Anisotropic two-photon Rabi model: which of two sectors lies lower

A doublet (σz = ±1, σ₊ = σ₋† = |↑⟩⟨↓|) couples to an untruncated oscillator a. In units of a's quantum,
H = a†a + 0.1σz + 0.3(a²σ₊ + a†²σ₋) + 0.2(a†²σ₊ + a²σ₋).
E₁ is the lowest energy among the states that H connects to |0,↓⟩ (no quanta), and E₂ the same for |0,↑⟩. Enclose E₂ − E₁.

Bounds are rounded outwards (lower ones down, upper ones up), and pivots are rounded down. Gaps come from the printed numbers.

First sector. a²σ₊ annihilates |0,↓⟩, and a†²σ₊ and a†²σ₋ alternately generate |0,↓⟩, |2,↑⟩, |4,↓⟩, |6,↑⟩, |8,↓⟩, …. In this chain d(n) = ⟨n|H|n⟩ and β(n) = ⟨n−1|H|n⟩², counting sites from 0.
|4j,↓⟩: d(2j) = 4j − 0.1, β(2j) = 0.09(4j)(4j−1).
|4j+2,↑⟩: d(2j+1) = (4j+2) + 0.1 = 4j + 2.1, β(2j+1) = 0.04(4j+2)(4j+1).
Thus d = −0.1, 2.1, 3.9, 6.1, 7.9, 10.1, 11.9, 14.1, … and β = 0, 0.08, 1.08, 1.2, 5.04, 3.6, 11.88, 7.28, ….

Second sector. a²σ₋ annihilates |0,↑⟩, and a†²σ₋ and a†²σ₊ alternately generate |0,↑⟩, |2,↓⟩, |4,↑⟩, |6,↓⟩, |8,↑⟩, ….
|4j,↑⟩: d(2j) = 4j + 0.1, β(2j) = 0.04(4j)(4j−1).
|4j+2,↓⟩: d(2j+1) = (4j+2) − 0.1 = 4j + 1.9, β(2j+1) = 0.09(4j+2)(4j+1).
Thus d = 0.1, 1.9, 4.1, 5.9, 8.1, 9.9, 12.1, 13.9, … and β = 0, 0.18, 0.48, 2.7, 2.24, 8.1, 5.28, 16.38, ….

In the first sector, ψ = (20, −3, 1) has Σψ² = 410 and Σdψ² = −40 + 18.9 + 3.9 = −17.2, and the links subtract 2(60√0.08 + 3√1.08) ≥ 40.17, so ⟨H⟩ ≤ (−17.2 − 40.17)/410 ≤ −0.139. For any weight q > 0, a link can lower the energy by at most qψ(n)² + (β/q)ψ(n−1)², by a completed square. So H ≥ diag R, with R(n) = d(n) − q(n) − β(n+1)/q(n+1) and q(0) = 0. In the second sector, q(2j) = 0.8(4j) and q(2j+1) = 0.8(4j+2) give
R(2j) = 4j + 0.1 − 0.8(4j) − 0.1125(4j+1) = 0.35j − 0.0125,
R(2j+1) = 4j + 1.9 − 0.8(4j+2) − 0.05(4j+3) = 0.6j + 0.15.
Beyond site 3, R(n) ≥ R(4) = 0.6875 ≥ x = −0.003, so there the pivots of H − x, eliminated inwards by p(n) = d(n) − x − β(n+1)/p(n+1), are at least q(n). From q(4) = 6.4, rounding down:
p(3): 5.903 − 2.24/6.4 → 5.553
p(2): 4.103 − 2.7/5.553 → 3.616
p(1): 1.903 − 0.48/3.616 → 1.77
p(0): 0.103 − 0.18/1.77 → 0.001
All are positive, so E₂ ≥ −0.003 > −0.139 ≥ E₁.

Conversely, for E₂, ψ = (20, −5, 1) has Σψ² = 426 and Σdψ² = 40 + 47.5 + 4.1 = 91.6, and the links subtract 2(100√0.18 + 5√0.48) ≥ 91.78, so ⟨H⟩ ≤ (91.6 − 91.78)/426 ≤ 0. For E₁, q(2j) = 0.8(4j) and q(2j+1) = 0.8(4j+2) give
R(2j) = 4j − 0.1 − 0.8(4j) − 0.05(4j+1) = 0.6j − 0.15,
R(2j+1) = 4j + 2.1 − 0.8(4j+2) − 0.1125(4j+3) = 0.35j + 0.1625.
Beyond site 3, R(n) ≥ R(5) = 0.8625 ≥ x = −0.142, and from q(4) = 6.4:
p(3): 6.242 − 5.04/6.4 → 5.454
p(2): 4.042 − 1.2/5.454 → 3.821
p(1): 2.242 − 1.08/3.821 → 1.959
p(0): 0.042 − 0.08/1.959 → 0.001
Hence 0.136 ≤ E₂ − E₁ ≤ 0.142 = 0.142.

With more digits, and the two gaps' sum relative to the splitting of about 0.139:
last site kept | E₁ | E₂ | both gaps/splitting | decided | time
1 | [−0.1421, −0.1357] | [−0.0027, 0.0051] | 0.10 | yes | 5 ms
2 | [−0.14090, −0.14054] | [−0.0020, −0.0009] | 0.011 | yes | 6 ms
3 | [−0.140855, −0.140812] | [−0.001754, −0.001696] | 7.3e-4 | yes | 8 ms
4 | [−0.1408467, −0.1408445] | [−0.0017472, −0.0017404] | 6.5e-5 | yes | 7 ms
So 0.1390973 ≤ E₂ − E₁ ≤ 0.1391063 from the last row, against 0.2 without the coupling. The last row's upper states have ⟨a†a⟩ ≈ 0.0472 and ⟨σz⟩ ≈ −0.959, against ⟨a†a⟩ ≈ 0.118 and ⟨σz⟩ ≈ 0.891 (uncertified).

With the couplings scaled by λ:
λ | E₂ − E₁
0.25 | [0.196, 0.197]
0.5 | [0.184, 0.185]
0.75 | [0.165, 0.166]
1 | [0.139, 0.140]
1.25 | [0.107, 0.108]
1.5 | [0.0710, 0.0711]